Free energy of the hard-core lattice gas on the square lattice with two types of bond

The infinite square lattice has a site at each integer (x,y). Sites that differ by (1,0) share a bond of type 1, and those that differ by (0,1) share a bond of type 2. Each site holds n = 0 or 1 particles. The Boltzmann weight has a factor (1 − nᵢnⱼ) for each bond of type 1, (1/2)^(nᵢnⱼ) for each bond of type 2 and (3/2)^nᵢ for each site. Z sums these weights on a box of N sites with free boundaries. Bound p = lim (ln Z)/N, which is −βf per site.

Bounds are rounded outwards (lower ones down, upper ones up). Gaps and percentages come from the printed numbers, unless stated otherwise.

Label sublattices by x + y mod 2, and give the states 0, 1 independent probabilities (1, 0) on sublattice 0; (2/5, 3/5) on sublattice 1, which breaks no exclusion. By Gibbs–Bogoliubov, p is at least any state's entropy plus its mean log weight, here 0.3365 + (3/10) ln(3/2), so p ≥ 0.4581.

Order the sites by y, then x, and write the weight as a product of one factor W per site, which depends on that site and on a few earlier ones, its shield. Summing over the last site turns its W into a number R(shield), and so on backwards, so each site multiplies Z by between min R and max R. Moving a positive factor from some sites in one W to their translates in another leaves p unchanged, and can make R more even. Site 0 is the origin, and its shield is the first k of 1, 2, … = (−1,0), (0,−1), (1,−1), (2,−1), (3,−1), (−2,0), (4,−1), (−3,0), (5,−1), (−4,0), (6,−1), (−5,0), (7,−1), (−6,0). States that break an exclusion within the shield cannot occur, and are left out.

With nothing moved, only the sites that interact with site 0 matter.
W = (1 − n₀n₁) · (1/2)^(n₀n₂) · (3/2)^n₀, so R(00) = 1 + 3/2 = 5/2, R(01) = 1 + 3/4 = 7/4, R(10) = R(11) = 1.
Hence 1 ≤ e^p ≤ 5/2, and 0.000 ≤ p ≤ 0.917.

At k = 2, move factors from 1 to 0 and 2 to 0.
W = (1 − n₀n₁) · (1/2)^(n₀n₂) · (3/2)^n₀ · (5/8)^(n₀ − n₁) · (7/8)^(n₀ − n₂), so R(00) = 1 + 105/128 = 233/128, R(01) = 8/7 + 15/32 = 361/224, R(10) = 8/5, R(11) = 64/35.
Hence 8/5 ≤ e^p ≤ 64/35, and 0.470 ≤ p ≤ 0.604.

At k = 3, move factors from 1 to 0; 2 to 0; 3 to 0 and 1,2 to 0,3.
With the exclusion already obeyed on 2–3, W = (1 − n₀n₁) · (1/2)^(n₀n₂) · (3/2)^n₀ · (14/25)^(n₀ − n₁) · (23/29)^(n₀ − n₀n₃ + n₁n₂ − n₂) · (20/19)^(n₀ − n₃), so R(000) = 1 + 0.701 = 1.701, R(001) = 0.950 + 0.840 = 1.790, R(010) = 1.261 + 0.442 = 1.703, R(100) = R(110) = 1.786, R(101) = 1.696.
Hence, rounding outwards, 1.696 ≤ e^p ≤ 1.790, and 0.528 ≤ p ≤ 0.583.

At k = 4, move factors from 1 to 0; 2 to 0; 3 to 0; 1,2 to 0,3 and 1,3 to 0,4.
With the exclusion already obeyed on 2–3 and 3–4, W = (1 − n₀n₁) · (1/2)^(n₀n₂) · (3/2)^n₀ · (37/65)^(n₀ − n₁) · (27/34)^(n₀ − n₀n₃ + n₁n₂ − n₂) · (10/9)^(n₀ − n₃) · (13/14)^(n₀n₄ − n₁n₃), so R(0000) = 775/442, R(0001) = 1 + 333/476 = 809/476, R(0010) = 114/65, R(0100) = 1217/702, R(0101) = 1285/756, R(1010) = 63/37, and otherwise R = 65/37.
Hence 809/476 ≤ e^p ≤ 65/37, and 0.530 ≤ p ≤ 0.564.

Next, arbitrary moved factors are optimized for each side separately, the lower one by a local search. The upper bound is then the Markov entropy decomposition, which replaces the entropy per site by that of a site given its shield. Gaps are relative to Δ ≈ 0.553, the midpoint of the best bounds.
k | shield states | p ≥ | p ≤ | gap/Δ | time
2 | 4 | 0.530 | 0.601 | 13% | 0.05 s
3 | 6 | 0.530 | 0.561 | 5.6% | 0.05 s
4 | 10 | 0.547 | 0.561 | 2.5% | 0.05 s
5 | 16 | 0.5492 | 0.5558 | 1.2% | 0.05 s
6 | 24 | 0.5492 | 0.5544 | 0.94% | 0.05 s
8 | 65 | 0.5518 | 0.5540 | 0.40% | 0.07 s
10 | 168 | 0.55201 | 0.55292 | 0.16% | 0.09 s
12 | 442 | 0.55245 | 0.55285 | 0.072% | 0.2 s
14 | 1,155 | 0.55249 | 0.55266 | 0.031% | 0.7 s

Adding (1,−1) at k = 3 divides the gap by 2.3, while adding (−2,0) at k = 6 removes 21% of it. The Bethe approximation, 0.5496, lies 0.52% of Δ below the best lower bound. At k = 12, the upper bound is 0.917 with nothing moved, 0.6005 with one-site factors, 0.55433 with pairs, 0.55287 with triples and 0.55285 with four-site factors, as with all factors. Leaving one site that doesn't interact with site 0 out of the k = 12 shield raises the unrounded upper bound by these shares of Δ: (1,−1) 5.0%, (2,−1) 1.4%, (3,−1) 0.68%, (−2,0) 0.19%, (4,−1) 0.18%, (−3,0) 0.038%, (5,−1) 0.11%, (−4,0) 0.020%, (6,−1) under 0.001%, (−5,0) under 0.001%.

The local distribution that attains the k = 14 upper bound has, uncertified, ⟨nᵢnⱼ⟩ = 0.047 on type 2 and ⟨nᵢ⟩ = 0.286, against 0 and 0.300 in the product state. With the weight (3/2)^(nᵢ) changed to w^(nᵢ), w = 10/7 gives p ≤ 0.53881 and w = 63/40 gives p ≤ 0.56671. As p is convex in ln w, with slope ⟨nᵢ⟩, chords to p ≥ 0.55249 prove 0.280 ≤ ⟨nᵢ⟩ ≤ 0.292, averaged over sites.